Bounds on the magnetization curve of the mixed-spin (1/2, 3/2) Heisenberg antiferromagnet on the Lieb lattice

Spins 1/2 (A sites) and 3/2 (B sites) sit on the infinite Lieb lattice (a square lattice with an extra site on every bond). Its 2D cell has three sites (A, B1, B2), and B1(0,1) is B1 shifted by (0,1) cells. Each cell's four bonds are equivalent, with J = 1: A–B1, A–B1(0,1), A–B2, A–B2(1,0).
H = Σ J Sᵢ·Sⱼ − h Σ Sᶻᵢ counts each bond once, with ħ = 1. Bound the ground-state energy per site e at every h ≥ 0, and the field h* at which all spins become polarized.

Decimal bounds and ranges are rounded outwards (lower ends down, upper ends up). Gaps come from the rounded bounds.

Let c be the mean of ⟨S·S⟩ over the bonds, and m that of ⟨Sᶻ⟩, which by site letter is m = (1/3)m(A) + (2/3)m(B). Then e = (4/3)c − hm. A piece with total spin T has Tᶻ ≤ T, so any rising line under its levels, plotted against T, is an operator inequality in Tᶻ. Averaged over the piece's symmetry copies, it holds for these means in any state. S₁, S₂, … are a piece's spins as listed, and a sum of spins shares its letter with its quantum number.

The bond A–B1 has levels −5/4, 3/4 at T = 1, 2, so c ≥ max[−5/4, 2m(A) + 2m(B) − 13/4].
(a) On the four-arm star {A, B1, B2, B1(0,1), B2(1,0)}, K = S₂+S₃+S₄+S₅ and T = S₁+K give S₁·K = (1/2)T(T+1) − (1/2)K(K+1) − 3/8. Its lowest level for each T is −1, −3/2, −2, −5/2, −3, −7/2, 3 at T = 1/2, 3/2, 5/2, 7/2, 9/2, 11/2, 13/2, and Tᶻ averages to m(A) + 4m(B). So
  4c ≥ max[−7/2, (13/2)m(A) + 26m(B) − 157/4].

Minimizing e under these, with c ≤ 3/4, |m(A)| ≤ 1/2 and |m(B)| ≤ 3/2, gives a broken line:
h | optimal c | optimal m(A), m(B) | e ≥
0 to 52/7 | −7/8 | −1/4, 23/16 | −7/6 − (7/8)h
above 52/7 | 3/4 | 1/2, 3/2 | 1 − (7/6)h
As e is concave in h, and its slope is at least −7/6, only the corners need proof, each by a positive combination of the inequalities:
  h = 0: e = (4/3)c ≥ −7/6
  h = 52/7: e = (52/63)(c − 2m(A) − 2m(B)) + (4/63)(8c − 13m(A) − 52m(B)) ≥ −169/63 − 314/63 = −23/3

Trial states give upper bounds. In the cone state the spins have azimuth 0° at A, 180° at B1, 180° at B2 in every cell, and one polar angle θ. So e ≤ −sin²θ + cos²θ − (7/6)h cos θ, which is least at cos θ = (7/24)h, up to 1.
State 1 has A down and the rest up: c = −3/4 and m = 5/6, so e ≤ −1 − (5/6)h.
State 2 has all spins up: c = 3/4 and m = 7/6, so e ≤ 1 − (7/6)h.

The pieces are added one at a time below. Gaps are relative to 1.000, the size of the trial energy at h = 0. The last column is what the inequalities allow once e is at most the trial energy, before that is rounded.
h | e ≥ from bonds | with (a) | e ≤ | gap | m over its saturated value
0 | −1.667 | −1.167 | −1.000 (state 1) | 17% | ≤ 0.77
2 | −3.334 | −2.917 | −2.666 (state 1) | 25% | 0.64 to 0.79
4 | −5.000 | −4.667 | −4.333 (state 1) | 33% | 0.67 to 0.84
6 | −6.667 | −6.417 | −6.000 (state 2) | 42% | 0.69 to 1.00

Above h = 52/7 the lower bound equals the polarized state's energy, so h* ≤ 52/7. The cone is lower than that state up to h = 24/7. Small tilts εu, with u = 6, −1, −1 on A, B1, B2, do better. As Σ(uᵢ − uⱼ)² is 196, they change a cell's energy by ε²/2 times hΣSᵢuᵢ² − ΣJSᵢSⱼ(uᵢ − uⱼ)² = 21h − 147, which is negative for h < 7. So 7.000 ≤ h* ≤ 7.429.